Positive operators on three qubits: is AB + BA ≥ 0?

X, Y, Z are Pauli matrices, and a string is a product of them. Show that A and B are nonnegative, and decide whether AB + BA ≥ 0, as it would be for numbers.
  (a) A = 5 + 4X₁X₂ + 2X₁Z₂ − 2Y₂Y₃; B = 3 − Z₁Z₂ + Z₃ − Z₂Z₃
  (b) A = 6 − 4X₁X₂ + 4X₁Z₂ − Y₂Y₃; B = 8 + 4Z₁Z₂ + 3Z₃ − Z₂Z₃
  (c) A = 4 − X₁X₂ + 3X₁Z₂ − Y₂Y₃; B = 10 + 2Z₁Z₂ + 4Z₃ − 4Z₂Z₃
  (d) A = 6 + 4X₁X₂ − X₁Z₂ + Y₂Y₃; B = 6 − 2Z₁Z₂ − Z₃ + 3Z₂Z₃

Bounds are rounded outwards (lower ones down, upper ones up).

(a) A sum Σ aP of mutually anticommuting strings squares to Σ a², so it is at least −√(Σ a²). Splitting the terms into such groups,
  4X₁X₂ + 2X₁Z₂ − 2Y₂Y₃ ≥ −√(16 + 4 + 4) = −2√6
and A ≥ 5 − 2√6 ≥ 0.10. Likewise
  −Z₁Z₂ + Z₃ − Z₂Z₃ ≥ −3 (term by term)
and B ≥ 0. If A and B commuted, that would settle it. But AB − BA = 8iX₁Y₂Z₃ + 4iY₁ + 4iZ₁X₂Y₃ − 4iY₂X₃.

Anticommuting pairs drop out of the symmetric product: AB + BA = 30 + 8Y₁Y₂ + 8X₁X₂Z₃ + 24X₁X₂ + 4X₁Z₂Z₃ − 4X₁Z₃ + 12X₁Z₂ − 4X₂X₃ − 12Y₂Y₃ − 10Z₁Z₂ + 10Z₃ − 10Z₂Z₃. The question is whether M = AB + BA = 30 + 2H is nonnegative, where H = 4Y₁Y₂ + 4X₁X₂Z₃ + 12X₁X₂ + 2X₁Z₂Z₃ − 2X₁Z₃ + 6X₁Z₂ − 2X₂X₃ − 6Y₂Y₃ − 5Z₁Z₂ + 5Z₃ − 5Z₂Z₃.

Take the state (unnormalized, with Z = 1 on ↑):
  |↑↑↑⟩ − |↑↑↓⟩ + |↑↓↑⟩ + |↑↓↓⟩ − 2|↓↑↑⟩ + 6|↓↓↓⟩ on sites 1, 2 and 3, with ⟨Z₃⟩ = −8/11, ⟨X₁X₂⟩ = ⟨X₁Z₂⟩ = ⟨X₁Z₃⟩ = −4/11, ⟨Y₁Y₂⟩ = ⟨X₁X₂Z₃⟩ = ⟨X₁Z₂Z₃⟩ = 2/11, ⟨Z₁Z₂⟩ = 8/11, ⟨X₂X₃⟩ = −6/11, ⟨Y₂Y₃⟩ = 5/11, ⟨Z₂Z₃⟩ = 10/11
This gives ⟨H⟩ = 4·(2/11) + 4·(2/11) + 12·(−4/11) + 2·(2/11) − 2·(−4/11) + 6·(−4/11) − 2·(−6/11) − 6·(5/11) − 5·(8/11) + 5·(−8/11) − 5·(10/11) = −192/11 ≤ −17.4545. Then ⟨M⟩ = 30 + 2·(−192/11) = −54/11 ≤ −4.9090, so the inequality is false. M's least eigenvalue (uncertified) is about −5.099.

(b) Grouping the terms,
  −4X₁X₂ + 4X₁Z₂ − Y₂Y₃ ≥ −√(16 + 16 + 1) = −√33
and A ≥ 6 − √33 ≥ 0.25. Likewise
  4Z₁Z₂ + 3Z₃ − Z₂Z₃ ≥ −8 (term by term)
and B ≥ 0. But AB − BA = −8iX₁Y₂Z₃ − 32iY₁ − 8iZ₁X₂Y₃ − 6iY₂X₃.

Now AB + BA = 96 + 32Y₁Y₂ − 24X₁X₂Z₃ − 64X₁X₂ + 24X₁Z₂Z₃ − 8X₁Z₃ + 64X₁Z₂ − 2X₂X₃ − 16Y₂Y₃ + 48Z₁Z₂ + 36Z₃ − 12Z₂Z₃. The question is whether M = AB + BA = 96 + 2H is nonnegative, where H = 16Y₁Y₂ − 12X₁X₂Z₃ − 32X₁X₂ + 12X₁Z₂Z₃ − 4X₁Z₃ + 32X₁Z₂ − X₂X₃ − 8Y₂Y₃ + 24Z₁Z₂ + 18Z₃ − 6Z₂Z₃.

Take the state:
  2|↑↑↑⟩ − 3|↑↑↓⟩ − 7|↑↓↓⟩ − |↓↑↑⟩ + 2|↓↑↓⟩ + |↓↓↑⟩ − 4|↓↓↓⟩ on sites 1, 2 and 3, with ⟨Z₃⟩ = ⟨X₁Z₂⟩ = −6/7, ⟨X₁X₂⟩ = 0, ⟨X₁Z₃⟩ = −4/7, ⟨Y₁Y₂⟩ = −2/3, ⟨Z₁Z₂⟩ = −2/7, ⟨X₂X₃⟩ = −4/21, ⟨Y₂Y₃⟩ = 2/7, ⟨Z₂Z₃⟩ = 2/3, ⟨X₁X₂Z₃⟩ = 2/21, ⟨X₁Z₂Z₃⟩ = 16/21
This gives ⟨H⟩ = 16·(−2/3) − 12·(2/21) + 12·(16/21) − 4·(−4/7) + 32·(−6/7) + 4/21 − 8·(2/7) + 24·(−2/7) + 18·(−6/7) − 6·(2/3) = −1180/21 ≤ −56.1904. Then ⟨M⟩ = 96 + 2·(−1180/21) = −344/21 ≤ −16.3809, so the inequality is false. M's least eigenvalue is about −17.134.

(c) Grouping the terms,
  −X₁X₂ + 3X₁Z₂ − Y₂Y₃ ≥ −√(1 + 9 + 1) = −√11
and A ≥ 4 − √11 ≥ 0.68. Likewise
  2Z₁Z₂ + 4Z₃ − 4Z₂Z₃ ≥ −10 (term by term)
and B ≥ 0. But AB − BA = −8iX₁Y₂Z₃ − 12iY₁ − 4iZ₁X₂Y₃ − 8iY₂X₃.

Now AB + BA = 80 + 4Y₁Y₂ − 8X₁X₂Z₃ − 20X₁X₂ + 24X₁Z₂Z₃ − 24X₁Z₃ + 60X₁Z₂ − 8X₂X₃ − 20Y₂Y₃ + 16Z₁Z₂ + 32Z₃ − 32Z₂Z₃. The question is whether M = AB + BA = 80 + 4H is nonnegative, where H = Y₁Y₂ − 2X₁X₂Z₃ − 5X₁X₂ + 6X₁Z₂Z₃ − 6X₁Z₃ + 15X₁Z₂ − 2X₂X₃ − 5Y₂Y₃ + 4Z₁Z₂ + 8Z₃ − 8Z₂Z₃.

Take the state:
  |↑↑↑⟩ − 7|↑↓↓⟩ − |↓↑↑⟩ − |↓↑↓⟩ − 2|↓↓↓⟩ on sites 1, 2 and 3, with ⟨Z₃⟩ = −13/14, ⟨X₁X₂⟩ = ⟨Y₁Y₂⟩ = 1/4, ⟨X₁Z₂⟩ = ⟨X₁Z₃⟩ = −15/28, ⟨Z₁Z₂⟩ = −23/28, ⟨X₂X₃⟩ = −5/28, ⟨Y₂Y₃⟩ = 5/28, ⟨Z₂Z₃⟩ = 27/28, ⟨X₁X₂Z₃⟩ = −1/4, ⟨X₁Z₂Z₃⟩ = 13/28
This gives ⟨H⟩ = 1/4 − 2·(−1/4) − 5·(1/4) + 6·(13/28) − 6·(−15/28) + 15·(−15/28) − 2·(−5/28) − 5·(5/28) + 4·(−23/28) + 8·(−13/14) − 8·(27/28) = −43/2 = −21.5. Then ⟨M⟩ = 80 + 4·(−21.5) = −6, so the inequality is false. M's least eigenvalue is about −6.531.

(d) Grouping the terms,
  4X₁X₂ − X₁Z₂ + Y₂Y₃ ≥ −√(16 + 1 + 1) = −3√2
and A ≥ 6 − 3√2 ≥ 1.75. Likewise
  −2Z₁Z₂ − Z₃ + 3Z₂Z₃ ≥ −6 (term by term)
and B ≥ 0. But AB − BA = −24iX₁Y₂Z₃ − 4iY₁ − 4iZ₁X₂Y₃ − 2iY₂X₃.

Now AB + BA = 72 + 16Y₁Y₂ − 8X₁X₂Z₃ + 48X₁X₂ + 2X₁Z₂Z₃ − 6X₁Z₃ − 12X₁Z₂ − 6X₂X₃ + 12Y₂Y₃ − 24Z₁Z₂ − 12Z₃ + 36Z₂Z₃. The question is whether M = AB + BA = 72 + 2H is nonnegative, where H = 8Y₁Y₂ − 4X₁X₂Z₃ + 24X₁X₂ + X₁Z₂Z₃ − 3X₁Z₃ − 6X₁Z₂ − 3X₂X₃ + 6Y₂Y₃ − 12Z₁Z₂ − 6Z₃ + 18Z₂Z₃.

Take the state:
  |↑↑↑⟩ − 3|↓↓↑⟩ on sites 1, 2 and 3, with ⟨Z₃⟩ = ⟨Z₁Z₂⟩ = 1, ⟨X₁X₂⟩ = ⟨X₁X₂Z₃⟩ = −3/5, ⟨X₁Z₂⟩ = ⟨X₁Z₃⟩ = ⟨X₂X₃⟩ = ⟨Y₂Y₃⟩ = ⟨X₁Z₂Z₃⟩ = 0, ⟨Y₁Y₂⟩ = 3/5, ⟨Z₂Z₃⟩ = −4/5
This gives ⟨H⟩ = 8·(3/5) − 4·(−3/5) + 24·(−3/5) − 12 − 6 + 18·(−4/5) = −198/5 = −39.6. Then ⟨M⟩ = 72 + 2·(−39.6) = −7.2, so the inequality is false. M's least eigenvalue is about −7.952.